Order of two Bloch levels at k = (1/2, 1/2, 1/2) in a face-centred orthorhombic lattice with space group Fmmm

A particle in the infinite continuum has H = −∇² + V, with

V = 8 C₁ + 2 C₂
C₁ = cos x cos y cos z
C₂ = cos 2x cos 2z

The coordinates are the phases bᵢ·r of the conventional cell's reciprocal basis, so ∇² = ∂x² + 1.5∂y² + 2∂z², with energies in units of ħ²b₁²/2m. Reciprocal vectors G = (h, j, l) have integer entries that are all even or all odd, and |G|² = h² + 1.5j² + 2l².

At Bloch vector k = (1/2, 1/2, 1/2), sector A is odd under (x, y, z) → (−x, −y, −z). Sector B is even under (−x, −y, −z). Bound their lowest levels, E_A and E_B, and Δ = E_B − E_A.

Bounds are rounded outwards (lower ones down, upper ones up). Percentages and bounds on Δ come from the printed numbers.

Term by term V ≥ −(8×1 + 2×1) = −10, and subdividing the cell proves V ≥ v = −6.01.

Sector A has symmetrized waves of kinetic energy 1.125, 3.125, 4.125, …, of which 17 are needed.

function | kinetic energy t | mean square
f₁ = sin(x/2 + y/2 + z/2) | 1.125 | 1/2
f₂ = sin(3x/2 − y/2 − z/2) | 3.125 | 1/2
f₃ = sin(x/2 − 3y/2 + z/2) | 4.125 | 1/2
f₄ = sin(x/2 + y/2 − 3z/2) | 5.125 | 1/2
f₅ = sin(3x/2 + 3y/2 − z/2) | 6.125 | 1/2
f₆ = sin(5x/2 + y/2 + z/2) | 7.125 | 1/2
f₇ = sin(3x/2 − y/2 + 3z/2) | 7.125 | 1/2
f₈ = sin(x/2 − 3y/2 − 3z/2) | 8.125 | 1/2
f₉ = sin(5x/2 − 3y/2 + z/2) | 10.125 | 1/2
f₁₀ = sin(3x/2 + 3y/2 + 3z/2) | 10.125 | 1/2
f₁₁ = sin(5x/2 + y/2 − 3z/2) | 11.125 | 1/2
f₁₂ = sin(x/2 + y/2 + 5z/2) | 13.125 | 1/2
f₁₃ = sin(5x/2 − 3y/2 − 3z/2) | 14.125 | 1/2
f₁₄ = sin(3x/2 − y/2 − 5z/2) | 15.125 | 1/2
f₁₅ = sin(7x/2 − y/2 + 3z/2) | 17.125 | 1/2
f₁₆ = sin(5x/2 + y/2 + 5z/2) | 19.125 | 1/2
f₁₇ = sin(7x/2 − y/2 − 5z/2) | 25.125 | 1/2

C₁f₁ = −(1/8) f₁ + (1/8) f₂ − (1/8) f₃ − (1/8) f₄ + (1/8) f₅ + (1/8) f₇ − (1/8) f₈ + (1/8) f₁₀
C₂f₁ = −(1/4) f₇ + (1/4) f₁₁ − (1/4) f₁₄ + (1/4) f₁₆
Vf₁ = −f₁ + f₂ − f₃ − f₄ + f₅ + 0.5 f₇ − f₈ + f₁₀ + 0.5 f₁₁ − 0.5 f₁₄ + 0.5 f₁₆
C₁f₂ = (1/8) f₁ + (1/8) f₃ + (1/8) f₄ + (1/8) f₆ + (1/8) f₈ + (1/8) f₉ + (1/8) f₁₁ + (1/8) f₁₃
C₂f₂ = −(1/4) f₄ − (1/4) f₁₂ + (1/4) f₁₅ + (1/4) f₁₇
Vf₂ = f₁ + f₃ + 0.5 f₄ + f₆ + f₈ + f₉ + f₁₁ − 0.5 f₁₂ + f₁₃ + 0.5 f₁₅ + 0.5 f₁₇

So f₁ has energy θ = 1.125 − 1 = 0.125, and squared couplings (after normalization) w₂ = 1² = 1, w₃ = 1² = 1, w₄ = 1² = 1, w₅ = 1² = 1, w₇ = 0.5² = 0.25, w₈ = 1² = 1, w₁₀ = 1² = 1, w₁₁ = 0.5² = 0.25, w₁₄ = 0.5² = 0.25 and w₁₆ = 0.5² = 0.25. Orthogonal to f₁ and f₂, H ≥ t + v ≥ 4.125 − 6.01 = −1.885. So E = −3.07 is a lower bound if the Schur complement of H − E on f₁ and f₂ is nonnegative. Each other function lowers that by at most the product of its couplings over t + v − E, which leaves 1/2 × [[a, b], [b, c]], with
a = 3.195 − 1/1.185 − 1/2.185 − 1/3.185 − 0.25/4.185 − 1/5.185 − 1/7.185 − 0.25/8.185 − 0.25/12.185 − 0.25/16.185 ≥ 1.121
c = 6.195 − 1/1.185 − 0.25/2.185 − 1/4.185 − 1/5.185 − 1/7.185 − 1/8.185 − 0.25/10.185 − 1/11.185 − 0.25/14.185 − 0.25/22.185 ≥ 4.4
|b| = |1 + 1/1.185 + 0.5/2.185 + 1/5.185 − 0.5/8.185| ≤ 2.205
As a > 0 and ac ≥ b², E_A ≥ −3.07. From above, f₁ + u f₂ has energy (0.125 + 2 u + 3.125 u²)/(1 + u²), and u = −0.3 gives E_A ≤ −0.17.

Sector B starts at t = 1.125, 3.125, 4.125, …, of which 17 are needed.

function | t | mean square
g₁ = cos(x/2 + y/2 + z/2) | 1.125 | 1/2
g₂ = cos(3x/2 − y/2 − z/2) | 3.125 | 1/2
g₃ = cos(x/2 − 3y/2 + z/2) | 4.125 | 1/2
g₄ = cos(x/2 + y/2 − 3z/2) | 5.125 | 1/2
g₅ = cos(3x/2 + 3y/2 − z/2) | 6.125 | 1/2
g₆ = cos(5x/2 + y/2 + z/2) | 7.125 | 1/2
g₇ = cos(3x/2 − y/2 + 3z/2) | 7.125 | 1/2
g₈ = cos(x/2 − 3y/2 − 3z/2) | 8.125 | 1/2
g₉ = cos(5x/2 − 3y/2 + z/2) | 10.125 | 1/2
g₁₀ = cos(3x/2 + 3y/2 + 3z/2) | 10.125 | 1/2
g₁₁ = cos(5x/2 + y/2 − 3z/2) | 11.125 | 1/2
g₁₂ = cos(x/2 + y/2 + 5z/2) | 13.125 | 1/2
g₁₃ = cos(5x/2 − 3y/2 − 3z/2) | 14.125 | 1/2
g₁₄ = cos(3x/2 − y/2 − 5z/2) | 15.125 | 1/2
g₁₅ = cos(7x/2 − y/2 + 3z/2) | 17.125 | 1/2
g₁₆ = cos(5x/2 + y/2 + 5z/2) | 19.125 | 1/2
g₁₇ = cos(7x/2 − y/2 − 5z/2) | 25.125 | 1/2

C₁g₁ = (1/8) g₁ + (1/8) g₂ + (1/8) g₃ + (1/8) g₄ + (1/8) g₅ + (1/8) g₇ + (1/8) g₈ + (1/8) g₁₀
C₂g₁ = (1/4) g₇ + (1/4) g₁₁ + (1/4) g₁₄ + (1/4) g₁₆
Vg₁ = g₁ + g₂ + g₃ + g₄ + g₅ + 1.5 g₇ + g₈ + g₁₀ + 0.5 g₁₁ + 0.5 g₁₄ + 0.5 g₁₆
C₁g₂ = (1/8) g₁ + (1/8) g₃ + (1/8) g₄ + (1/8) g₆ + (1/8) g₈ + (1/8) g₉ + (1/8) g₁₁ + (1/8) g₁₃
C₂g₂ = (1/4) g₄ + (1/4) g₁₂ + (1/4) g₁₅ + (1/4) g₁₇
Vg₂ = g₁ + g₃ + 1.5 g₄ + g₆ + g₈ + g₉ + g₁₁ + 0.5 g₁₂ + g₁₃ + 0.5 g₁₅ + 0.5 g₁₇

Here θ = 1.125 + 1 = 2.125, and w₂ = 1² = 1, w₃ = 1² = 1, w₄ = 1² = 1, w₅ = 1² = 1, w₇ = 1.5² = 2.25, w₈ = 1² = 1, w₁₀ = 1² = 1, w₁₁ = 0.5² = 0.25, w₁₄ = 0.5² = 0.25 and w₁₆ = 0.5² = 0.25. Keeping g₁ and g₂, with E = −2.59 below 4.125 − 6.01:
a = 4.715 − 1/0.705 − 1/1.705 − 1/2.705 − 2.25/3.705 − 1/4.705 − 1/6.705 − 0.25/7.705 − 0.25/11.705 − 0.25/15.705 ≥ 1.301
c = 5.715 − 1/0.705 − 2.25/1.705 − 1/3.705 − 1/4.705 − 1/6.705 − 1/7.705 − 0.25/9.705 − 1/10.705 − 0.25/13.705 − 0.25/21.705 ≥ 2.066
|b| = |1 − 1/0.705 − 1.5/1.705 − 1/4.705 − 0.5/7.705| ≤ 1.576
As a > 0 and ac ≥ b², E_B ≥ −2.59. From above, g₁ + u g₂ has energy (2.125 + 2 u + 3.125 u²)/(1 + u²), and u = −0.62 gives E_B ≤ 1.51.

So far −2.42 ≤ Δ ≤ 4.58, which leaves the order open. Now let P project on a sector's n functions of least kinetic energy, listed above or not. Ritz's upper bound ignores the rest. Schur's lower bound keeps the couplings to them, but lowers V to −6.01 among them. Aronszajn's lowers W = V + 6.01 ≥ 0 to WP(PWP)⁻¹PW, and also bounds the second level, which Temple's inequality needs.

sector | n | Ritz (upper) | Schur | Aronszajn | Temple | (upper − best lower)/splitting | time
A | 1 | 0.13 | −3.44 | −3.04 | no bound | 154% | 6 ms
A | 3 | −0.52 | −2.60 | −2.05 | −41.45 | 75% | 7 ms
A | 7 | −1.08 | −1.65 | −1.55 | −2.03 | 23% | 7 ms
A | 17 | −1.343 | −1.376 | −1.374 | −1.460 | 1.5% | 8 ms
A | 41 | −1.3651 | −1.3671 | −1.3670 | −1.3780 | 0.093% | 15 ms
A | 93 | −1.366720 | −1.366747 | −1.366746 | −1.367023 | 0.0013% | 25 ms
B | 1 | 2.13 | −3.23 | −2.95 | no bound | 248% | 4 ms
B | 3 | 1.45 | −1.81 | −1.12 | no bound | 125% | 4 ms
B | 7 | 0.95 | 0.37 | 0.44 | no bound | 25% | 4 ms
B | 17 | 0.719 | 0.667 | 0.670 | 0.080 | 2.4% | 6 ms
B | 41 | 0.6872 | 0.6847 | 0.6848 | 0.6239 | 0.12% | 9 ms
B | 93 | 0.685235 | 0.685189 | 0.685190 | 0.683207 | 0.0022% | 26 ms
B | 206 | 0.68519529 | 0.68519518 | 0.68519517 | 0.68518695 | 5.4×10⁻⁶% | 0.1 s

Hence 2.05191518 ≤ Δ ≤ 2.05194129, and A is lower. Among all the levels at this k (uncertified), E_A is band 1 and E_B is band 2.

First-order perturbation theory gives Δ = 2. Second order gives 0.125 − 1/2 − 1/3 − 1/4 − 1/5 − 0.25/6 − 1/7 − 1/9 − 0.25/10 − 0.25/14 − 0.25/18 ≈ −1.511 for A, which is provably too low, by about 7.0% of |Δ|. For B it gives 2.125 − 1/2 − 1/3 − 1/4 − 1/5 − 2.25/6 − 1/7 − 1/9 − 0.25/10 − 0.25/14 − 0.25/18 ≈ 0.156, which is provably too low, by about 26% of |Δ|.

Against E_B ≈ 0.685, at n = 7 the Ritz value, 0.945, is 0.260 too high and the Schur bound, 0.370, is 0.315 too low. The omitted part of the state has mean kinetic energy 11 and mean potential −1.6 (uncertified), where the bound assumes −6.01. Giving every omitted function the least of their kinetic energies, 8.125, makes the Schur bound −0.234, which multiplies its error by 2.9. Using the floor −10 instead makes the Schur bound −2.348, which multiplies its error by 9.6.